Moment hierarchy for the spin-1/2 Heisenberg model on a modulated kagome lattice, J = (0.6, 0.5, 1, 0.5)

Spins 1/2 sit on an infinite kagome lattice with a periodic pattern of couplings. Its 2D cell has nine sites (A1 to A6, B1 to B3), and B2(0,1) is B2 shifted by (0,1) cells. Each cell's 18 bonds form four symmetry classes:
class 1, J₁ = 0.6: A1–A2, A3–A5, A4–A6 (making dimers)
class 2, J₂ = 0.5: A1–B1, A2–B1, A3–B2, A4–B3, A5–B2, A6–B3 (making three-site paths)
class 3, J₃ = 1: B1–B2(0,1), B1–B3(−1,1), B2–B3(−1,0) (making triangles)
class 4, J₄ = 0.5: A1–A3, A1–A4, A2–A5(1,0), A2–A6(0,1), A3–A4, A5–A6(−1,1) (making triangles)
H = Σ J Sᵢ·Sⱼ counts each bond once, with ħ = 1. Bound the ground-state energy per site, e.

Bounds and proved ranges are rounded outwards (lower ends down, upper ends up), and a tiny safety margin can shift even round values. Gaps and percentages come from the printed numbers.

Let c₁, c₂, c₃, c₄ be the means of ⟨S·S⟩ over each class. Then e = 0.2 c₁ + (1/3)c₂ + (1/3)c₃ + (1/3)c₄. Adding angular momenta shows c₁ ≥ −3/4 on a bond, 3c₃ ≥ −3/4 on a triangle (B1, B2(0,1), B3(−1,1)), c₁ + 2c₂ ≥ −3/4 on a triangle (A1, A2, B1) and 3c₄ ≥ −3/4 on a triangle (A1, A3, A4). Multiplying by 1/30, 1/9, 1/6 and 1/9 and summing gives e ≥ −0.3167.

Any state bounds e from above. These repeat a unit along the given cell vectors, perhaps with commuting or disjoint gates on top, so that interval arithmetic can evaluate them on the infinite lattice.
optimized unit | repeated by | e ≤
nine unentangled spins | (1,0) (0,1) | −0.1506
nine spins with 18 commuting gates exp(−iθSᶻSᶻ), one a bond, in local axes | (1,0) (0,1) | −0.2431
one 16-site and one 2-site cluster | (1,0) (1,−2) | −0.2568
one 16-site and one 2-site cluster joined by two 4-site and two 3-site gates | (1,0) (1,−2) | −0.2606

The matrix ⟨P†Q⟩ over any list of operators is positive semidefinite in every state. A ground state averaged over symmetries keeps its energy, so entries can be equated under translations and 6 point operations, and many vanish or coincide by spin symmetries and time reversal. Optimizing over the remaining entries, or moments, is a semidefinite program, whose dual certificate is verified in interval arithmetic. Lists are centred on A1 and B1, with 1 included, and reach is the sum of an operator's sites' distances from the centre, in bonds. For example, with A1, A2, B1 as sites 0 to 2, the matrix's real part, summed over components, includes
P \ Q | S₀ | S₁ | S₂ | iS₀×S₁ | iS₀×S₂
S₀ | 3/4 | c₁ | c₂ | −c₁ | −c₂
S₁ | c₁ | 3/4 | c₂ | c₁ | 0
S₂ | c₂ | c₂ | 3/4 | 0 | c₂
iS₀×S₁ | −c₁ | c₁ | 0 | 3/8 − (1/2)c₁ | (1/2)c₂
iS₀×S₂ | −c₂ | 0 | c₂ | (1/2)c₂ | 3/8 − (1/2)c₂

rung | operators added (how many at each centre) | moments | e ≥ | relative gap to −0.2606 | uncertified c₁, c₂, c₃, c₄ | seconds
1 | Sᵢ to reach 1 (5+5) | 10 | −0.4521 | 73% | −0.49, −0.31, −0.38, −0.38 | <0.1
2 | Sᵢ to reach 3 (27+27) | 75 | −0.4521 | 73% | −0.49, −0.31, −0.38, −0.38 | <0.1
3 | Sᵢ·Sⱼ on bonds to reach 4 (18+18) | 154 | −0.3136 | 20% | −0.66, −0.05, −0.25, −0.25 | <0.1
4 | Sᵢ×Sⱼ on bonds to reach 5 (34+34) | 504 | −0.3059 | 17% | −0.43, −0.16, −0.25, −0.25 | 0.2
5 | rank-2 SᵢSⱼ on bonds to reach 4 (18+18) | 504 | −0.3059 | 17% | −0.43, −0.16, −0.25, −0.25 | 0.2
6 | products of spins two steps apart to reach 2 (36+36) | 1107 | −0.2981 | 14% | −0.32, −0.21, −0.25, −0.24 | 0.5
7 | three-spin products to reach 2 (24+24) | 1270 | −0.2878 | 10% | −0.33, −0.19, −0.25, −0.23 | 1
8 | Sᵢ×Sⱼ on bonds to reach 6 (44+44); products of spins two steps apart to reach 3 (60+60); three-spin products to reach 5 (104+104) | 4429 | −0.2836 | 8.8% | −0.34, −0.18, −0.25, −0.22 | 23
Rank 2 is the symmetric traceless part of the tensor product, and pairs two steps apart get all three products. Three-spin products live on connected triples, as Sᵢ(Sⱼ·Sₖ) and Sᵢ·(Sⱼ×Sₖ). The levels of a four-arm star require c₁ + c₂ + 2c₄ ≥ −1.5, but rungs 1 and 2 have −1.56 and −1.56. Rung 3 has −1.21.

Starting from rung 7's −0.2878, each group of operators is either dropped or extended by one shell, and the extensions' gains were used to choose rung 8:
operators | e ≥ if dropped | next reach (how many) | moments | e ≥ if extended
Sᵢ | −0.2916 | 4 (45+45) | 1711 | −0.2878
Sᵢ·Sⱼ on bonds | −0.2878 | 5 (34+34) | 1492 | −0.2878
Sᵢ×Sⱼ on bonds | −0.2920 | 6 (44+44) | 1502 | −0.2878
rank-2 SᵢSⱼ on bonds | −0.2878 | 5 (34+34) | 1492 | −0.2878
products of spins two steps apart | −0.2890 | 3 (60+60) | 1696 | −0.2870
three-spin products | −0.2981 | 3 (56+56) | 1450 | −0.2863
Dropping three-spin products costs most, 0.0103 or 38% of that rung's gap. Of the extensions that were run, that of three-spin products gains most, 0.0015 or 5.5% of that rung's gap. Adding Sᵢ·Sⱼ on bonds gained 0.1385 at first, but none of that is lost by dropping them now.

Rung 8 raises the −0.3167 worked out above to −0.2836, with a separate certificate that isn't printed. So −0.2836 ≤ e ≤ −0.2606, which is 0.1100 to 0.1330 below the unentangled state's −0.1506. Diagonalizing 18 sites with periods (1,0) (1,−2) gives an uncertified −0.2754. Minimizing and maximizing a mean under rung 7 and e ≤ −0.2606 bounds it too.
symmetry-averaged mean | rung 8, uncertified | best trial state | proved range
c₁ | −0.345 | −0.398 | −0.696 to 0.060
c₂ | −0.177 | −0.124 | −0.370 to 0.006
c₃ | −0.247 | −0.247 | not run
c₄ | −0.220 | −0.172 | −0.251 to −0.090
S·S on A1–A5 (2 steps) | 0.047 | not run | −0.272 to 0.242
S·S on A1–B3 (2 steps) | 0.035 | not run | −0.296 to 0.239
S·S on A1–B2(1,0) (3 steps) | −0.014 | not run | ≥ −0.429
S·S on A1–A6(−1,1) (3 steps) | 0.016 | not run | not run
S·S on A1–A1(1,0) (4 steps) | 0.021 | not run | not run

At other values of the spin S, rung 7 and a state with commuting gates, its repeating unit and angles chosen afresh for each row, give these bounds, beside the rung's uncertified means, all divided by S²:
S | e/S² ≥ | e/S² ≤ | relative gap | c₁ | c₂ | c₃ | c₄ | S·S on A1–A5
1 | −0.9331 | −0.7700 | 21% | −1.22 | −0.44 | −0.89 | −0.73 | 0.39
3/2 | −0.8207 | −0.7135 | 15% | −1.02 | −0.45 | −0.75 | −0.66 | 0.38
2 | −0.7648 | −0.6855 | 12% | −0.92 | −0.44 | −0.68 | −0.62 | 0.37
5/2 | −0.7316 | −0.6689 | 9.4% | −0.86 | −0.44 | −0.64 | −0.59 | 0.36
3 | −0.7096 | −0.6578 | 7.9% | −0.82 | −0.44 | −0.62 | −0.58 | 0.35